A two-dimensional electron and a repulsive charge in a magnetic field and a parabolic dot: moment bounds

In effective atomic units H = ½(p + A)² + (9/32)r² + 1/r in the continuum plane, with A_φ = r and no spin. Enclose E, the lowest level that goes as e^(imφ) with m = −2.

Bounds are rounded outwards (lower ones down, upper ones up). Gaps and percentages come from the printed numbers.

The radial potential is 2/r² + 1/r − 2 + 0.78125r². Without the charge, the lowest radial function is g = r² exp(−0.625r²), at 1.75. Write E = 1.75 − b. Then b < 0, and g as a trial gives b ≥ −0.744 > −1.25.

The true radial function ψ is positive, so μⱼ = ∫rʲgψ dr are moments of a positive measure. Testing the equation against rʲg gives (b + 1.25j)μⱼ₊₁ = −μⱼ + ½j(j + 4)μⱼ₋₁. From μ₀ = 1,
  μ₁ = −1/b
  μ₂ = (−μ₁ + (5/2)μ₀)/(b + 1.25) = (4 + 10b)/[b(5 + 4b)]
  μ₃ = (−μ₂ + 6μ₁)/(b + 2.5) = (−68 − 68b)/[b(5 + 4b)(5 + 2b)]
  μ₄ = (−μ₃ + (21/2)μ₂)/(b + 3.75) = (1112 + 2708b + 840b²)/[b(5 + 4b)(5 + 2b)(15 + 4b)]
  μ₅ = (−μ₄ + 16μ₃)/(b + 5) = (−17432 − 23380b − 5192b²)/[b(5 + 4b)(5 + 2b)(15 + 4b)(5 + b)]
  μ₆ = (−μ₅ + (45/2)μ₄)/(b + 6.25) = (570128 + 1412200b + 642488b² + 75600b³)/[b(5 + 4b)(5 + 2b)(15 + 4b)(5 + b)(25 + 4b)]

So every Hankel determinant of the moments is positive. Each is cleared of positive factors here, and solved within the interval left so far.
  μ₀μ₂ − μ₁²: −1 + 2b² > 0, so b ≤ −0.70710.
  μ₁μ₃ − μ₂²: 65 + 45b − 97b² − 50b³ > 0, so b ≥ −0.72916.
  3×3, from μ₀ to μ₄: −10250 + 11125b + 76100b² + 21300b³ − 92880b⁴ − 69744b⁵ − 12800b⁶ > 0, so b ≤ −0.72160.
  3×3, from μ₁ to μ₅: 3654250 + 10689125b + 6687600b² − 10611550b³ − 19828440b⁴ − 12202392b⁵ − 3199280b⁶ − 300800b⁷ > 0, so b ≥ −0.72215.

To illustrate, take b a little off the final result. At b = −0.73, μ₁ to μ₃ are 1.36986, 2.17334 and 3.41573, and the matrix from μ₁ has pivots 1.37 and −0.032. At b = −0.71, μ₁ to μ₄ are 1.40845, 2.02139, 3.59180 and 5.80025, and the matrix from μ₀ has pivots 1.00, 0.0377 and −13. So both are excluded.

Exact root isolation continues this, with abs(b) taken at the last upper bound:
last moment | degree in b | b ≥ | b ≤ | gap/abs(b) | seconds
μ₂ | 2 | −0.744 | −0.707 | 0.051 | <0.001
μ₃ | 3 | −0.730 | −0.707 | 0.032 | 0.001
μ₄ | 6 | −0.7292 | −0.7216 | 0.011 | 0.002
μ₅ | 7 | −0.72215 | −0.72160 | 7.6e-4 | 0.003
μ₆ | 12 | −0.72215 | −0.72193 | 3.0e-4 | 0.006
μ₇ | 14 | −0.721957 | −0.721935 | 3.0e-5 | 0.007
μ₈ | 20 | −0.7219569 | −0.7219486 | 1.1e-5 | 0.02
μ₉ | 22 | −0.72194968 | −0.72194868 | 1.4e-6 | 0.02
μ₁₀ | 30 | −0.72194968 | −0.72194929 | 5.4e-7 | 0.04
So 2.47194929 ≤ E ≤ 2.47194968. First-order theory gives b ≈ −√1.25·Γ(5/2)/Γ(3) ≈ −0.7431, which overstates the repulsion by 2.9%.